Raising a lower bound a few Pauli strings at a time: 4 electrons in 4 orbitals of thioformamide with its N–C bond stretched to 2.65 Å

Thioformamide (CH₃NS, SMILES NC=S), with its N–C bond stretched from 1.34 to 2.65 Å. Bond lengths in Å: C–S 1.63; N–H5 1.01. We keep 4 electrons in 4 localized RHF/6-31G* orbitals, and freeze the other 28. Filled in the mean field: 1 = σ(N–H5), 2 = σ(N–C). Empty: 3 = σ*(N–C–S), 4 = σ*(N–H5).

We keep only the states in which each of the orbital pairs (1, 4) and (2, 3) holds one up and one down electron. Each electron is then a qubit, which is 0 in the first orbital of its pair and 1 in the second. Qubits 1 and 2 are the pairs' up electrons, and 3 and 4 their down electrons. Leaving out states can only raise the energy, so a lower bound for these qubits is not one for the whole active space. In Pauli strings, with rounded coefficients in millihartree and without its constant or any very small terms, H is defined as the average of this sum and its image under the exchange of qubits 1 ↔ 3 and 2 ↔ 4:
−67 X1 − 1004 Z1 − 78 X2 − 230 Z2 + 83 X1X2 + 10 X1Z2 − 4 Y1Y2 + 4 Z1X2 + 154 X1X3 + 59 X1Z3 + 20 Z1Z3 + 98 X1X4 − 2 X1Z4 + 17 Z1X4 + 2 Z1Z4 + 155 X2X4 + 57 X2Z4 + 12 Z2Z4

E₀ is the lowest eigenvalue of this H. Its energy is linear in the moments, the expectation values of Pauli strings. As H is real, we can take the state to be real, so that strings with an odd number of Y's have moment zero. We also average the state over the exchange, so that a string and its image have the same moment. Minimizing ⟨H⟩ over all values of the moments that meet a chosen set of necessary conditions is a semidefinite program, and gives a lower bound (the moment or sum-of-squares hierarchy, or bootstrap).

The conditions that we impose are:
- Box bounds: every moment is within ±1.
- The square O†O has ⟨O†O⟩ ≥ 0 for every real combination O of the operators in a chosen basis, so that their moment matrix ⟨A†B⟩ is positive semidefinite. The basis can hold 1 and any string on one or two qubits, times i if it has an odd number of Y's. Products follow from X² = Y² = Z² = 1, XY = iZ, YZ = iX and ZX = iY. A moment enters the program when it first appears in H or in a condition, so a larger basis can bring new unknowns. So we test a candidate on the known part of its matrix, leaving out the operators whose products with it are new moments.

This H is small enough to diagonalize, so we do that first. To make a trial state, we take the main kets of the exact lowest state, and optimize and round their amplitudes. This trial state, which we don't normalize, gives an upper bound. Its kets give the qubits in order, with Z = 1 on 0 and Z = −1 on 1.
ψ = 200|0000⟩ − 62|0101⟩ − 15|1010⟩ − 8|0100⟩ − 8|0001⟩ − 5|0110⟩ − 5|1001⟩ + 5|1111⟩ − 3|1100⟩ − 3|0011⟩
Its energy is U ≈ −1263.058, and its correlation energy, counted from its first ket, is 63. By the gap we mean U minus the lower bound, and by a gain or loss a rise or fall of the lower bound. We also use E₀ to judge our progress and decide when to stop.

We start with these operators in the basis:
Basis: 1
The bound is then −2056.

At each step we look for single operators or small groups that would rule out the current minimizer, and shortlist them, mainly by cheap estimates that use ψ. We try each candidate by solving again, and keep the one that raises the bound most per operator. Those that we show or work through are picked afterwards: the winner, and a sample that favours large gains and violations. Choices are made before rounding, and ties or very near ties are broken arbitrarily. Gains, losses and computed bounds follow from the rounded gaps, so a very small gain or loss shows as zero. Moments, matrix entries, weights and other diagnostics are each rounded from unrounded values, so they can disagree in the last digits, or show as zero when small. Numbers are computed in floating point unless they are called proved. Proved bounds are rounded outwards, and the windows between them come from the printed numbers, as do percentages. By the minimizer we mean the optimal moments, taken near their analytic centre if they aren't unique.

The dual solution is a certificate: it writes ⟨H⟩ as the bound plus nonnegative terms, such as weighted squares. A term's slack is its value in ψ, so the slacks add up to the gap and show where the bound, or ψ, falls short. In a tight certificate, an operator's square can therefore have a large weight only if the operator nearly annihilates ψ. A certificate's split into squares isn't unique, so squares that we quote in different places can come from different splits. In tables, O combines the new operators, and perhaps some already in the basis, so that its square has a negative average at the minimizer.

Step 1. The gap is 793. We try 22 candidates, and show 8.
Terms with most slack, taking at most one from each block: 154(1 + ⟨X1X3⟩) has 131; 98(1 + ⟨X1X4⟩) has 94; 83(1 + ⟨X1X2⟩) has 82.
The off-diagonal moments that lower the minimizer's energy most, relative to ψ, are ⟨X1X3⟩ = −1 (−0.15 in ψ; coefficient 154 in ⟨H⟩, counting every term with this moment), ⟨X1X4⟩ = −1 (−0.04 in ψ; coefficient 98 in ⟨H⟩), ⟨X1X2⟩ = −1 (−0.01 in ψ; coefficient 83 in ⟨H⟩) and ⟨X2⟩ = 1 (−0.05 in ψ; coefficient −78 in ⟨H⟩).
add | O | ⟨O†O⟩ | in ψ | gain
X1, X2, Z2 | X1 + 0.8 X2 + 0.8 Z2 − 1 | −5.1 | 2.0 | 136
X1, X2, X3 | X1 + X2 + X3 − 1 | −8.0 | 3.7 | 237
X1, X2, X4 | X1 + X2 + X4 − 1 | −8.0 | 3.0 | 249
X1, Z2, X1X2 | X1 + 0.8 Z2 − 0.8 X1X2 − 1 | −5.1 | 2.0 | 140
X1, X1X2, X1X3 | X1 − X1X2 − X1X3 − 1 | −8.0 | 3.7 | 237
X1, X1X2, X1Z3 | X1 − X1X2 − X1Z3 − 1 | −8.0 | 2.0 | 168
Z1, Z1X2, Z1Z4 | Z1 − Z1X2 − Z1Z4 − 1 | −8.0 | 1.8 | 126
Z2, X4 | Z2 + X4 − 1 | −3.0 | 1.3 | 114
We keep X1, X2 and X4.

Step 2. The gap is 544. We try 50 candidates, and show 10.
Terms with most slack: 154(1 + ⟨X1X3⟩) has 131; the square of X4 + 0.88 X2 + 0.8 X1 − 0.49 with weight 71 has 118; 59(1 + ⟨X1Z3⟩) has 59.
(a) The minimizer has ⟨Z1Z4⟩ = −1 (0.81 in ψ), ⟨X1Z3⟩ = −1 (0.00 in ψ; coefficient 59 in ⟨H⟩), ⟨X1Z2⟩ = −1 (0.00 in ψ; coefficient 10 in ⟨H⟩), ⟨X1⟩ = 0.99, ⟨Z1⟩ = 1 and ⟨Z2⟩ = 1. For O = X1 + Z2 + Z3 − 1,
⟨O†O⟩ = 4 + 2⟨X1Z2⟩ + 2⟨X1Z3⟩ − 2⟨X1⟩ + 2⟨Z1Z4⟩ − 2⟨Z2⟩ − 2⟨Z1⟩ = 4.00 (diagonal) − 11.98 (cross terms) = −7.98, against 2.0 in ψ.
Adding Z2 and Z3 would constrain ⟨X1Z3⟩, ⟨X2Z4⟩, ⟨Z2⟩, ⟨Z1X4⟩ and 4 more, whose box-bound terms have slack 59 + 52 + 41 + 16 + 30 = 198. They gain 194, and separately they gain 59 and 117.
(b) For O = X1 − X1X3 − iY1X3,
⟨O†O⟩ = 3 − 2⟨X1⟩ + 2⟨X1Z3⟩ − 2⟨Z1⟩ = 3.00 − 1.98 − 2.00 − 2.00 = −2.98, against 1.0 in ψ.
Adding X1X3 and iY1X3 would bring in the new moment ⟨X1X2X3⟩, and constrain ⟨X1X3⟩, ⟨X1Z3⟩ and ⟨Z1⟩, whose box-bound terms have slack 131 + 59 + 13 = 203. They gain 240, and separately they gain 42 and 42.
Gains from other candidates: iY2 → 93; Z3 → 117; iX1Y2 → 10; iY1X2 → 4; X1X3 → 42; iY2X3 → 2; iY2Z3 → 2; iY2Z4 → 2.
We keep X1X3 and iY1X3. To see why X1X3 and iY1X3 go together, note that X1X3|0000⟩ = −iY1X3|0000⟩. So this ket of ψ is annihilated by X1X3 + iY1X3. Its square averages to 0.026 in ψ, against 1.0 for X1X3 alone. The new certificate has X1X3 in the square of iY1X3 + X1X3 − 0.04 X1 + 0.15 + …, with weight 502, and its cross terms with X1X3 supply all of the coefficient 154 of ⟨X1X3⟩ in ⟨H⟩.

Step 3. The gap is 304. We try 51 candidates, and show 7.
Terms with most slack: the square of X4 + 0.85 X2 + 0.54 X1 − 0.36 iY1X3 + … with weight 91 has 105; 57(1 + ⟨X2Z4⟩) has 52; 230(1 − ⟨Z2⟩) has 41.
Off the diagonal, the energy is lowered most by ⟨X2Z4⟩ = −1 (−0.09 in ψ; coefficient 57 in ⟨H⟩), ⟨X1X4⟩ = −0.51 (−0.04 in ψ; coefficient 98 in ⟨H⟩), ⟨X2X4⟩ = −0.79 (−0.56 in ψ; coefficient 155 in ⟨H⟩) and ⟨X1Z3⟩ = −0.39 (0.00 in ψ; coefficient 59 in ⟨H⟩).
The minimizer has ⟨Z1X2⟩ = −1 (−0.05 in ψ; coefficient 4 in ⟨H⟩), ⟨Z1⟩ = 0.99 and ⟨X2⟩ = 0.21. For O = Z3X4 − 0.8 X4 + 0.8,
⟨O†O⟩ = 2.28 − 1.6⟨Z1⟩ + 1.6⟨Z1X2⟩ − 1.28⟨X2⟩ = 2.28 − 1.58 − 1.60 − 0.27 = −1.17, against 0.68 in ψ.
Adding Z3X4 would bring in the new moments ⟨Z1X2X3⟩, ⟨Y1X2Y3⟩ and ⟨Z1X2X4⟩, and constrain ⟨Z1X2⟩, whose box-bound term has slack 4. It gains 4. The new minimizer satisfies this square mainly by moving ⟨Z1X2⟩ from −1 to 0.03.
Other candidates:
add | O | ⟨O†O⟩ | in ψ | gain
Z3 | Z3 + 0.9 X2 + 0.9 X4 | −2.3 | 1.5 | 25
iY4 | X4 + 0.8 iY4 + 0.6 X2 | −0.55 | 0.016 | 96
iY1Z2 | iY1Z2 − 0.7 X2 − 0.7 iY1X3 | −0.82 | 1.9 | 4
iX1Y3 | X1X3 + iX1Y3 + iY1X3 | −2.9 | 1.0 | 44
X2Z4 | X2Z4 − 0.8 X2 + 0.8 | −1.2 | 0.88 | 98
Z2X4 | Z2X4 − 0.8 X4 + 0.8 | −1.2 | 0.88 | 98
We keep X2Z4. Note that X2Z4|0000⟩ = X2|0000⟩. So this ket of ψ is annihilated by X2Z4 − X2. Its square averages to 0.36 in ψ, against 1.0 for X2Z4 alone. The new certificate has X2Z4 in the square of X2 − 0.98 X2Z4 + 0.33 X4 − 0.25, with weight 117, and its cross terms with X2Z4 supply all of the coefficient 57 of ⟨X2Z4⟩ in ⟨H⟩.

Step 4. The gap is 206.4. We try 50 candidates, and show 10.
Terms with most slack: the square of X1 + 0.82 X4 + 0.5 X2 − 0.38 iY1X3 + … with weight 52 has 87; 20(1 + ⟨Z1Z3⟩) has 40.
Off the diagonal, the energy is lowered most by ⟨X1X4⟩ = −0.67 (−0.04 in ψ; coefficient 98 in ⟨H⟩), ⟨X1X2⟩ = −0.48 (−0.01 in ψ; coefficient 83 in ⟨H⟩) and ⟨Z1X4⟩ = −1 (−0.05 in ψ; coefficient 17 in ⟨H⟩).
The minimizer has ⟨Z1Z3⟩ = −1 (1.00 in ψ) and ⟨Z1⟩ = 0.99. For O = X1X3 + iY1X3 − Y1Y3,
⟨O†O⟩ = 3 − 4⟨Z1⟩ + 2⟨Z1Z3⟩ = 3.00 − 3.96 − 2.00 = −2.96, against 1.0 in ψ.
Adding Y1Y3 would bring in the new moments ⟨Y1Y3⟩, ⟨Y1X2Y3⟩ and ⟨Y1X2Y3Z4⟩, and constrain ⟨Z1Z3⟩, whose box-bound term has slack 40. It gains 38.9.
Other candidates:
add | O | ⟨O†O⟩ | in ψ | gain
iY1 | X1 + 0.7 iY1 + 0.5 X4 + 0.5 X2Z4 | −0.78 | 0.54 | 73.7
iY1, X1Z3 | X1 + iY1 − X1Z3 | −2.9 | 1.0 | 114.0
iY1, iY1Z3 | X1 + iY1 − iY1Z3 | −2.9 | 1.0 | 115.6
Z1, Z3 | Z1 + Z3 + 0.8 X2 + 0.8 X4 | −5.5 | 4.2 | 60.8
iY4 | X4 + 0.9 X1 + 0.8 iY4 + 0.7 X2Z4 | −1.0 | 0.89 | 45.7
Z4 | Z4 − 0.9 X1 − 0.5 X2Z4 − 0.7 | −1.3 | 1.4 | 8.9
X1X2 | X2Z4 − 0.7 X2 − 0.7 X1X2 | −0.66 | 0.83 | 1.6
Z1X2 | X2 − Z1X2 − X2Z4 | −2.8 | 1.0 | 12.4
iY2Z4 | X2 − X2Z4 − iY2Z4 | −2.6 | 1.7 | 34.8
We keep iY1. Note that iY1|0000⟩ = −X1|0000⟩. So this ket of ψ is annihilated by iY1 + X1. Its square averages to 0.026 in ψ, against 1.0 for iY1 alone. The new certificate has iY1 in the square of X1 + 0.97 iY1 + 0.28 X4 − 0.07 X1X3 + …, with weight 176, and its cross terms with iY1 supply 25 of the coefficient 59 of ⟨X1Z3⟩ in ⟨H⟩.

Step 5. The gap is 132.7. We try 50 candidates, and show 11.
(a) The minimizer has ⟨Z1Z3⟩ = −1 (1.00 in ψ) and ⟨Z1⟩ = 0.98. For O = X1X3 + iX1Y3 + iY1X3,
⟨O†O⟩ = 3 − 4⟨Z1⟩ + 2⟨Z1Z3⟩ = 3.00 − 3.92 − 2.00 = −2.92, against 1.0 in ψ.
Adding iX1Y3 would constrain ⟨Z1Z3⟩, whose box-bound term has slack 40. It gains 44.3.
(b) For O = X1 + iY1 − X1Z3,
⟨O†O⟩ = 3 − 4⟨Z1⟩ + 2⟨Z1Z3⟩ = 3.00 − 3.92 − 2.00 = −2.92, against 1.0 in ψ.
Adding X1Z3 would bring in the new moments ⟨X1X2Z3⟩, ⟨Z1X2X3⟩ and ⟨X1X2Z3Z4⟩, and constrain ⟨Z1Z3⟩, whose box-bound term has slack 40. It gains 40.3.
Gains from other candidates: Z1 → 19.2; Y1Y2 → 3.9; Z1X2 → 5.9; Y1Y3 → 39.7; iY1Z3 → 41.9; Z1Z3 → 4.5; Z1Z4 → 5.6; X2X3 → 11.1; X2X4 → 4.5.
We keep iX1Y3. Note that iX1Y3|0000⟩ = −X1X3|0000⟩. So this ket of ψ is annihilated by iX1Y3 + X1X3. Its square averages to 0.026 in ψ, against 1.0 for iX1Y3 alone. The new certificate has iX1Y3 in the square of X1X3 + 0.94 iX1Y3 − 0.15 X1 + 0.22 + …, with weight 342.

Step 6. The gap is 88.4. We try 51 candidates, and show 12.
Terms with most slack: 12(1 + ⟨Z2Z4⟩) has 24; the square of X1 + 0.98 iY1 + 0.83 X2Z4 − 0.63 X2 + … with weight 73 has 16; 17(1 + ⟨Z1X4⟩) has 16.
(a) The minimizer has ⟨X1Z4⟩ = 1 (0.00 in ψ; coefficient −2 in ⟨H⟩) and ⟨Y1Y2⟩ = 1 (0.05 in ψ; coefficient −4 in ⟨H⟩). For O = iX1Y4 + 0.7 X4 − 0.7 iX1Y3,
⟨O†O⟩ = 1.98 − 1.4⟨X1Z4⟩ − 1.4⟨Y1Y2⟩ = 1.98 − 1.40 − 1.40 = −0.82, against 1.9 in ψ.
Adding iX1Y4 would bring in the new moment ⟨X1X2X4⟩, and constrain ⟨Y1Y2⟩ and ⟨X1Z4⟩, whose box-bound terms have slack 4 + 2 = 6. It gains 5.9.
(b) The minimizer has ⟨Z2Z4⟩ = −1 (0.99 in ψ) and ⟨Z2⟩ = 0.79. For O = iY2 − X2Z4 + 0.9 X2,
⟨O†O⟩ = 2.81 + 2⟨Z2Z4⟩ − 3.6⟨Z2⟩ = 2.81 − 2.00 − 2.84 = −2.03, against 1.8 in ψ.
Adding iY2 would bring in the new moments ⟨X1Y2Y3⟩ and ⟨Y1Y2X3⟩, and constrain ⟨Z2Z4⟩ and ⟨Y1Y2⟩, whose box-bound terms have slack 24 + 4 = 28. It gains 25.7.
Gains from other candidates: Z2 and Z3 → 43.6; iY4 → 3.9; Z1X2 → 6.6; X1Z4 → 16.7; Z1Z4 → 4.4; iY2X3 → 4.8; iY2Z3 → 0.5; Y2Y4 → 2.1; iX3Y4 → 2.7; iY3Z4 → 5.9.
We keep iY2. Note that iY2|0000⟩ = −X2|0000⟩. So this ket of ψ is annihilated by iY2 + X2. Its square averages to 0.36 in ψ, against 1.0 for iY2 alone. The new certificate has iY2 in the square of X2 + 0.57 X4 + 0.52 iY2 − 0.12 iY1 + …, with weight 33, and its cross terms with iY2 supply all of the coefficient −4 of ⟨Y1Y2⟩ in ⟨H⟩.

Step 7. The gap is 62.7. We try 51 candidates, and show 7.
Off the diagonal, the energy is lowered most by ⟨X2Z4⟩ = −0.57 (−0.09 in ψ; coefficient 57 in ⟨H⟩), ⟨Z1X4⟩ = −1 (−0.05 in ψ; coefficient 17 in ⟨H⟩), ⟨X1X3⟩ = −0.23 (−0.15 in ψ; coefficient 154 in ⟨H⟩) and ⟨X1Z2⟩ = −1 (0.00 in ψ; coefficient 10 in ⟨H⟩).
add | O | ⟨O†O⟩ | in ψ | gain
Z1 | Z1 + 0.9 X2 + 0.9 X4 | −1.9 | 1.5 | 17.9
Z2 | X1 + 0.7 iY1 + 0.7 Z2 | −0.78 | 0.60 | 21.3
Z2, Z3 | Z3 + 0.9 Z2 + 0.6 X4 − 0.7 | −3.2 | 1.6 | 46.1
Z1X2 | Z1X2 − 0.9 X2 + 0.9 X2Z4 | −2.2 | 1.0 | 6.9
X1Z4 | iY1 + 0.9 X1 − 0.9 X1Z4 | −2.2 | 1.0 | 16.5
Z2X3 | X1X3 + 0.7 iY1X3 + 0.7 Z2X3 | −0.78 | 0.60 | 13.4
Z2Z3 | Z2Z3 + 0.7 iY2 + 0.7 | −0.82 | 3.0 | 10.5
We keep Z2 and Z3.

Step 8. The gap is 16.56. We try 51 candidates, and show 7.
Terms with most slack: the square of X1 + 0.97 iY1 − 0.28 iY1X3 + 0.26 X4 + … with weight 177 has 9.2; 2.0(1 − ⟨X1Z4⟩) has 2.0.
Off the diagonal, the energy is lowered most by ⟨X1X3⟩ = −0.23 (−0.15 in ψ; coefficient 154 in ⟨H⟩), ⟨X1X4⟩ = −0.15 (−0.04 in ψ; coefficient 98 in ⟨H⟩) and ⟨X1X2⟩ = −0.07 (−0.01 in ψ; coefficient 83 in ⟨H⟩).
add | O | ⟨O†O⟩ | in ψ | gain
X3 | Z2 − 0.8 X3 − 0.6 | −0.60 | 1.0 | 13.11
iY3 | X1 + iY1 − 0.2 iY3 + 0.2 X2Z4 + 0.1 X4 | −0.046 | 0.033 | 10.90
Z4 | X1 + 0.7 iY1 − 0.7 Z4 | −0.78 | 0.60 | 3.33
X1X2 | X2Z4 + 0.7 iY2 − 0.7 X1X2 | −0.78 | 0.59 | 6.07
X1Z2 | X1X3 − 0.7 X1Z2 + 0.7 iX1Y3 | −0.78 | 0.60 | 2.36
iY1Z2 | iY1X3 − 0.7 iY1Z2 − 0.7 iX1Y3 | −0.82 | 0.59 | 2.43
Z1Z4 | iY1 + 0.7 X1 − 0.7 Z1Z4 | −0.78 | 0.60 | 1.99
We keep X3.

Step 9. The gap is 3.45. We try 50 candidates, and show 6.
Off the diagonal, the energy is lowered most by ⟨X2⟩ = −0.032 (−0.050 in ψ; coefficient −78 in ⟨H⟩), ⟨X1Z4⟩ = 0.57 (0.00 in ψ; coefficient −2 in ⟨H⟩) and ⟨X1X2⟩ = −0.024 (−0.010 in ψ; coefficient 83 in ⟨H⟩).
add | O | ⟨O†O⟩ | in ψ | gain
iY3 | X3 − 0.8 Z2 + 0.8 iY3 + 0.5 | −0.62 | 0.30 | 2.25
Z4 | X1 − Z4 + 0.8 Z2 + 0.7 iY1 | −1.1 | 0.16 | 2.55
X1X2, iY1X2 | X1X2 − X2Z4 − 0.8 iY2 + 0.7 iY1X2 | −1.1 | 0.16 | 2.43
Z2X3 | Z2 − X3 + Z2X3 − 1 | −1.6 | 0.73 | 2.25
iY2Z4 | Z3 + 0.9 X2 + 0.9 iY2Z4 − 0.1 X1X3 − 1 | −0.049 | 0.020 | 0.46
Z2X4 | X1 − Z2X4 + 0.9 iY1 + 0.8 X4 − 0.6 iY2 | −0.22 | 0.043 | 2.11
We keep Z4.

Step 10. The gap is 0.895. We try 50 candidates, and show 8.
Off the diagonal, the energy is lowered most by ⟨X1X2⟩ = −0.020 (−0.010 in ψ; coefficient 83 in ⟨H⟩), ⟨Z1X4⟩ = −0.082 (−0.050 in ψ; coefficient 17 in ⟨H⟩), ⟨X1X4⟩ = −0.040 (−0.036 in ψ; coefficient 98 in ⟨H⟩) and ⟨X2Z4⟩ = −0.100 (−0.095 in ψ; coefficient 57 in ⟨H⟩).
add | O | ⟨O†O⟩ | in ψ | gain
iY4 | Z3 − iY4 − 0.8 X4 − 0.5 X2Z4 + 0.2 iX1Y3 − 1.1 | −0.069 | 0.016 | 0.395
X1Z2 | X2 + 0.8 iY2 + 0.58 X4 + 0.1 Z2 + 0.09 X1Z2 + 0.06 X3 | −0.0030 | 0.0042 | 0.075
iY2Z3 | iY2 − Z2 + Z4 − 0.9 iY2Z3 + 0.2 X2 | −0.023 | 0.027 | 0.086
iY2X4 | X2Z4 + 0.93 iY2 − 0.77 Z2 − 0.4 iY2X4 + 0.12 X3 + 0.73 | −0.00080 | 0.013 | 0.039
iY2Z4 | Z3 + 0.7 X2 + 0.7 iY2Z4 − 0.1 X1X3 − 1 | −0.023 | 0.014 | 0.190
Z2X4 | Z2X4 + 0.9 X1 + 0.9 iY1 − 0.8 X4 + 0.5 iY2 | −0.056 | 0.040 | 0.273
iZ2Y4 | Z3 − 0.8 X4 − 0.8 iZ2Y4 − 0.2 X1X3 − 1 | −0.057 | 0.019 | 0.196
Z3X4 | Z3 − X4 + Z3X4 − 1 | −0.15 | 0.051 | 0.218
We keep iY4. The new certificate has iY4 in the square of iY4 + 0.86 X4 + 0.55 X2Z4 + 0.23 Z2 + …, with weight 53, and its cross terms with iY4 supply 59 of the coefficient 155 of ⟨X2X4⟩ in ⟨H⟩.

With 14 operators added, the bound is −1263.558 and the gap is 0.500. We stop here to keep the program small.

Putting every allowed operator into the basis would leave a gap of 0.022.

For a proof in whole numbers, we take the conditions that we chose, and leave out operators or split blocks wherever that loses little. We then search for whole numbers near their sum-of-squares certificate for 10⟨H⟩, by lattice reduction and simulated annealing. Each Gram matrix W below is given by its lower triangle. It is positive semidefinite, since in Gaussian elimination every pivot is positive, and so Σ W_AB ⟨A†B⟩ ≥ 0.

X1: 4440
iY1: 4388 4340
X2: 322 290 902
X4: 410 362 506 639
X1X3: −20 −21 −3 3 486
iY4: 33 0 −3 403 5 474
X2Z4: 0 −11 −277 78 0 269 272
iY2: −4 −20 450 247 −6 0 −106 266
1: −199 −199 −146 −10 79 95 53 −111 168
Z3: 209 207 85 20 −6 −45 0 85 −144 142
iY1X3: −78 −78 3 −1 245 0 −2 4 36 0 133
iX1Y3: 89 88 3 3 236 −4 1 0 22 14 110 126
X3: 677 667 80 93 −4 21 0 16 −34 35 −12 13 105
Z4: −20 −18 164 0 0 −103 −119 74 −24 0 1 −1 −1 65
Z2: 51 45 −36 68 0 99 75 −12 4 10 0 1 10 −40 34
Pivots: 4440, 3.4, 644, 30, 483, 0.49, 23, 0.26, 39, 0.52, 7.8, 0.08, 0.07, 4.7, 0.13

Subtract the averages of all these from 10⟨H⟩. For example, these coefficients of 10⟨H⟩ split as follows:
⟨X2⟩: −780 = −780 (Gram matrices)
⟨X1X2⟩: 830 = 830 (Gram matrices)
⟨X1X3⟩: 1540 = 1540 (Gram matrices)
⟨X1X4⟩: 980 = 980 (Gram matrices)
⟨Z1X4⟩: 170 = 170 (Gram matrices)
⟨X2X4⟩: 1550 = 1550 (Gram matrices)
⟨X2Z4⟩: 570 = 570 (Gram matrices)
The remainder is −12592 − 14⟨Z1⟩ − 20⟨Z1Z3⟩ − 12⟨Z2Z4⟩, which by the box bounds is at least −12638.
So E₀ ≥ −12638/10. The computed bound was −1263.558, so this shorter proof gives up 0.242.

With the trial state, we have proved −1263.800 ≤ E₀ ≤ −1263.057, a window of 0.743, or 1.2% of ψ's correlation energy. Our earlier diagonalization gave E₀ ≈ −1263.079, so the lower bound is off by 0.721 and the upper by 0.022.